The lowest energy per electron in the attractive Hubbard model on the square lattice of columnar dimers

Spin-½ electrons move on an infinite two-dimensional lattice with sites A and B in each cell. Each cell's bonds, with the far end's cell offset in brackets, are of three types:
  α (dimers): A–B, with t = 1
  β (between dimers): B–A(1,0), with t = 0.7
  γ (between dimers): A–A(0,1), B–B(0,1), with t = 0.7
Each site has four bonds.

  H = −Σ_bonds t T_ij + Σ_sites U d_i,

with T_ij = Σ_σ (c†_iσ c_jσ + h.c.), n_i = n_i↑ + n_i↓ and d_i = n_i↑ n_i↓. Here U = −1. What is the least x = x_c for which H + xN ≥ 0 at every electron number N? Then −x_c is the infimum of the energy per electron.

Bounds are rounded outwards (lower ones down, upper ones up), and Lanczos's values of Δ up; a tiny safety margin can shift even round values. Percentages come from the printed bounds.

A lower bound on x_c. A pair of energy Δ shows that x_c ≥ −Δ/2. At wave vector k the one-electron levels solve ε² + (2.8 cos k₂)ε − 0.51 − 1.4 cos k₁ + 0.98 cos 2k₂ = 0. Apply c†_A↑ c†_A↓ + c†_B↑ c†_B↓, summed over the cells R with phase exp(ik·R) at k = (0, 0), to the empty lattice. Lanczos's recursion from this state has the diagonal elements −1, 0, 0, 0, 0 and squared couplings 9.88, 14602/1235, ≈9.0746, ≈10.489. Numbers marked ≈ are rounded from exact fractions, which the later steps use. Two vectors give Δ = −0.5 − √(0.25 + 9.88) ≤ −3.6827, and further ones −4.9216, −5.4092 and −5.6800.
A larger basis has every configuration, up to translation, that H reaches in a few steps from a pair within one site. With 122 of them, the lowest Δ is about −5.862 at k = (0, 0), −5.105 at (0, π/2), −3.529 at (0, π), −4.168 at (2π/3, 2π/3), −5.034 at (π, 0), −4.268 at (π, π/2) and −2.743 at (π, π). At k = (0, 0) the proved bounds are:
steps | configurations | x_c is at least
1 | 10 | 1.8413
2 | 26 | 2.4680
3 | 50 | 2.7280
4 | 82 | 2.8581
6 | 170 | 2.9754
9 | 362 | 3.0390
12 | 626 | 3.0640
One electron at k = (0, 0) has energy at most −3.1000, so x_c ≥ 3.1, which is better.

An upper bound. Spread the terms of one cell of H + xN over equivalent places in a cluster operator h, or in several (I, II, …). The whole is then a positive sum of symmetric copies of these, so if the empty state is lowest in each, it is an exact ground state. The table has the least x for which this was proved, with each type of term's total shared equally and with the shares optimized. In equal sharing, each of several clusters counts once for every symmetric copy that it has per cell. All sites are equivalent. Sites are named by position, so B10 is site B of cell (1,0).
row | sites | bonds | equal weights | optimized | excess over 3.1 | seconds
(a) | A00 B00; B00 A10; A00 A01 | 1α; 1β; 1γ | 4.258 | 3.361 | 8.4% | <0.1
(b) | A00 B00 A01; A00 B00 A10 | 1α 1γ; 1α 1β | 3.714 | 3.280 | 5.8% | <0.1
(c) | A00 B00 B01 A10 | 1α 1β 1γ | 3.905 | 3.238 | 4.5% | <0.1
(d) | A00 B00 A01 B01 A10 | 2α 1β 2γ | 3.414 | 3.213 | 3.6% | 0.1
(e) | B00 A01 B01 B02 A11 | 1α 1β 2γ | 4.101 | 3.212 | 3.6% | 0.1
(f) | A00 B00 A01 B01 A10 A11 | 2α 2β 3γ | 3.342 | 3.195 | 3.1% | 0.3
(g) | A00 B00 A01 B01 B02 A11 | 2α 1β 3γ | 3.692 | 3.195 | 3.1% | 0.4
(h) | A00 B00 A01 B01 A02 B02 A11 | 3α 1β 4γ | 3.654 | 3.183 | 2.7% | 0.7
(i) | A00 B00 A01 B01 A10 B10 A11 B11 | 4α 2β 4γ | 3.416 | 3.174 | 2.4% | 3
(j) | B01 A10 B10 A11 B11 A12 B12 A21 | 3α 2β 4γ | 3.705 | 3.173 | 2.4% | 3

Row (a), with sites numbered from 1 as listed, has bonds α 12 in I, β 12 in II and γ 12 in III. At x = 3.37, take
  h on I = −T_12 − 0.645(d_1 + d_2)/2 + 2.173(n_1 + n_2)/2.
  h on II = −0.7 T_12 − 0.451(d_1 + d_2)/2 + 1.522(n_1 + n_2)/2.
  h on III = −1.4 T_12 − 0.904(d_1 + d_2)/2 + 3.045(n_1 + n_2)/2.
With 1, 2, … electrons the lowest levels are all positive: about 0.09, 0.005, 1.94, 3.70 on I; 0.06, 0.005, 1.36, 2.59 on II; 0.12, 0.01, 2.72, 5.19 on III. So x_c ≤ 3.37. The table's 3.361 has a separate certificate, not shown, with less rounded coefficients.

Row (b) has bonds α 12, γ 13 in I and α 12, β 23 in II. At x = 3.29, take
  h on I = −0.867 T_12 − 1.4 T_13 − 0.993 d_1 − 0.057 d_2 − 0.413 d_3 + 2.534 n_1 + 0.811 n_2 + 1.466 n_3.
  h on II = −0.133 T_12 − 0.7 T_23 + 0.104 d_1 − 0.365 d_2 − 0.276 d_3 + 0.07 n_1 + 0.931 n_2 + 0.768 n_3.
The levels are all positive: about 0.08, 0.01, 0.98, 1.87, 5.23, 8.16 on I; 0.007, 0.005, 0.15, 0.35, 1.76, 3.00 on II. So x_c ≤ 3.29. The table's 3.280 has a separate certificate.

Row (c) has bonds α 12, β 24, γ 23. At x = 3.24, take
  h = −T_12 − 0.7 T_24 − 1.4 T_23 − 0.245 d_1 − 1.274 d_2 − 0.369 d_3 − 0.112 d_4 + 1.003 n_1 + 3.376 n_2 + 1.434 n_3 + 0.667 n_4.
The levels are all positive: about 0.06, 0.003, 0.73, 1.38, 2.47, 3.40, 7.50, 10.96. So x_c ≤ 3.24. The table's 3.238 has a separate certificate.

Row (f) has bonds α 12 34, β 25 46, γ 13 24 56. At x = 3.2, take
  h = −(T_12 + T_34)/2 − 0.7(T_25 + T_46)/2 − 0.323 T_13 − 1.066 T_24 − 0.011 T_56 − 0.5(d_1 + d_3)/2 − 1.366(d_2 + d_4)/2 − 0.134(d_5 + d_6)/2 + 1.682(n_1 + n_3)/2 + 4.027(n_2 + n_4)/2 + 0.691(n_5 + n_6)/2.
The levels are all positive: about 0.03, 0.003, 0.30, 0.56, 0.92, 1.24, 2.20, 3.04, 4.25, 5.30, 8.20, 10.80. So x_c ≤ 3.2. The table's 3.195 has a separate certificate.

Row (j) is best, and equal weights reach only 3.342. Result: 3.1 ≤ x_c ≤ 3.173. So no larger complex can lie more than 0.073 per electron below the best of the trial states. The upper bound comes from row (j), by a separate certificate that is not shown.